Two atoms in a one-dimensional trap with a point barrier

Atoms A and B of masses 3 and 1 move on a continuous line, each in a harmonic trap with ħ = ω = 1, at whose centre sits a fixed point barrier C. Pairs repel by gδ(x − x′), with g(AB) = 2, g(AC) = 1 and g(BC) = 0.5. E is the lowest level of odd parity.

Bounds are rounded outwards (lower ones down, upper ones up). Gaps come from the printed numbers.

In mass-scaled coordinates this is a plane oscillator, where a pair of reduced mass μ makes a δ line of strength γ = g√μ: 2√(3/4) = 1.7321 for AB, 1√3 = 1.7321 for AC and 0.5√1 = 0.50000 for BC. Each ordering fills a wedge of angle φ, with cos²φ = (3/4) × 3/3² = 1/4 (60.00°) for BAC, cos²φ = (3/4) × 1/1² = 3/4 (30.00°) for ABC and φ = 90° for ACB. Free levels are 2, 2, 4, 4, 4, 4, 6, 6, …, and hard cores on all three pairs give 1 + 180°/90.00° in ACB, so 2 ≤ E ≤ 3.

In the free states with (1, 0) and (0, 1) quanta along and across AB, √π V = 1.7321 × [[1, 0], [0, 0]] + 1.7321 × [[1/4, 0.4330], [0.4330, 3/4]] + 0.50000 × [[3/4, −0.4330], [−0.4330, 1/4]] ≈ [[2.540, 0.533], [0.533, 1.424]], with eigenvalues 1.210 and 2.754, so first order estimates 2 + 1.210/√π = 2.683.

Weinstein weakens each line by letting it act on only n Hermite modes. With G their free resolvent, each negative eigenvalue of 1/γ + G(ε) is a level lifted above ε. Take ε = 2.4 and the mode x exp(−x²/2), which leaves 0.9 for the motion across. On one line G = Γ(−0.2)/2Γ(0.3) = −0.9729. Between lines whose directions differ by θ, √π G = Σⱼ C(2j, j) 4⁻ʲ cos²ʲ⁻¹θ (cos²θ − 2j sin²θ)/(2j + 2 − ε):
AB and AC, θ = 60.00°: √(1/4) × [−1/0.4 − (5/8)/1.6 − (33/128)/3.6 − (85/1024)/5.6 − 0.0246/7.6 + …], so the whole series gives G = −0.8410
AB and BC, θ = 30.00°: √(3/4) × [−1/0.4 + (1/8)/1.6 − (9/128)/3.6 − (135/1024)/5.6 − 0.144/7.6 + …], so G = −1.2391
AC and BC, θ = 180° − 90.00°: G = 0 at a right angle.
On AB, AC and BC, 1/γ + G = [[0.5774 − 0.9729, −0.8410, −1.2391], [−0.8410, 0.5774 − 0.9729, 0], [−1.2391, 0, 2.0000 − 0.9729]], with eigenvalues −1.58, −0.014 and 1.83. Of two free levels under 2.4, none can stay, so E ≥ 2.4. At 2.45, [[−0.232, −0.767, −1.103], [−0.767, −0.232, 0], [−1.103, 0, 1.191]] lifts one of two, too few.

Rayleigh–Ritz with polynomials in each wedge's polar coordinates gives upper bounds. Gaps are relative to the shift from 2, about 0.405.
n | trial functions | lower | upper | gap | time
1 | 6 | 2.403 | 2.457 | 13% | 0.11 s
2 | 18 | 2.4049 | 2.4073 | 0.59% | 0.13 s
4 | 60 | 2.405154 | 2.405213 | 0.015% | 0.18 s
8 | 126 | 2.4051922 | 2.4052021 | 0.0024% | 0.30 s
16 | 270 | 2.4051997 | 2.4052017 | 0.00049% | 0.46 s
32 | 432 | 2.40520125 | 2.40520162 | 9.1×10⁻⁵% | 1.5 s
So 2.40520125 ≤ E ≤ 2.40520162. Eight modes give 2.233 without AB (whose trial ⟨V⟩ is 0.023), 2.044 without AC (whose trial ⟨V⟩ is 0.110) and 2.253 without BC (whose trial ⟨V⟩ is 0.107).

The same methods enclose the other low levels of this symmetry.
level | free | bounds (lower at n = 8) | all cores hard
second | 2 | [3.013857, 3.013899] | 1 + 180°/60.00° ≈ 4.000 in BAC
third | 4 | [4.163271, 4.163274] | 3 + 180°/90.00° ≈ 5.000 in ACB
fourth | 4 | [4.356652, 4.356678] | 1 + 360°/90.00° ≈ 5.000 in ACB
fifth | 4 | [4.858229, 4.858254] | 3 + 180°/60.00° ≈ 6.000 in BAC
sixth | 4 | [4.92790, 4.92803] | 1 + 360°/60.00° ≈ 7.000 in BAC

Scaling all couplings:
g(AB), g(AC), g(BC) | lower at n = 16 | upper
0.2, 0.1, 0.05 | 2.0639526 | 2.0639528
1, 0.5, 0.25 | 2.2545389 | 2.2545394
4, 2, 1 | 2.5760783 | 2.5760838
20, 10, 5 | 2.872341 | 2.872354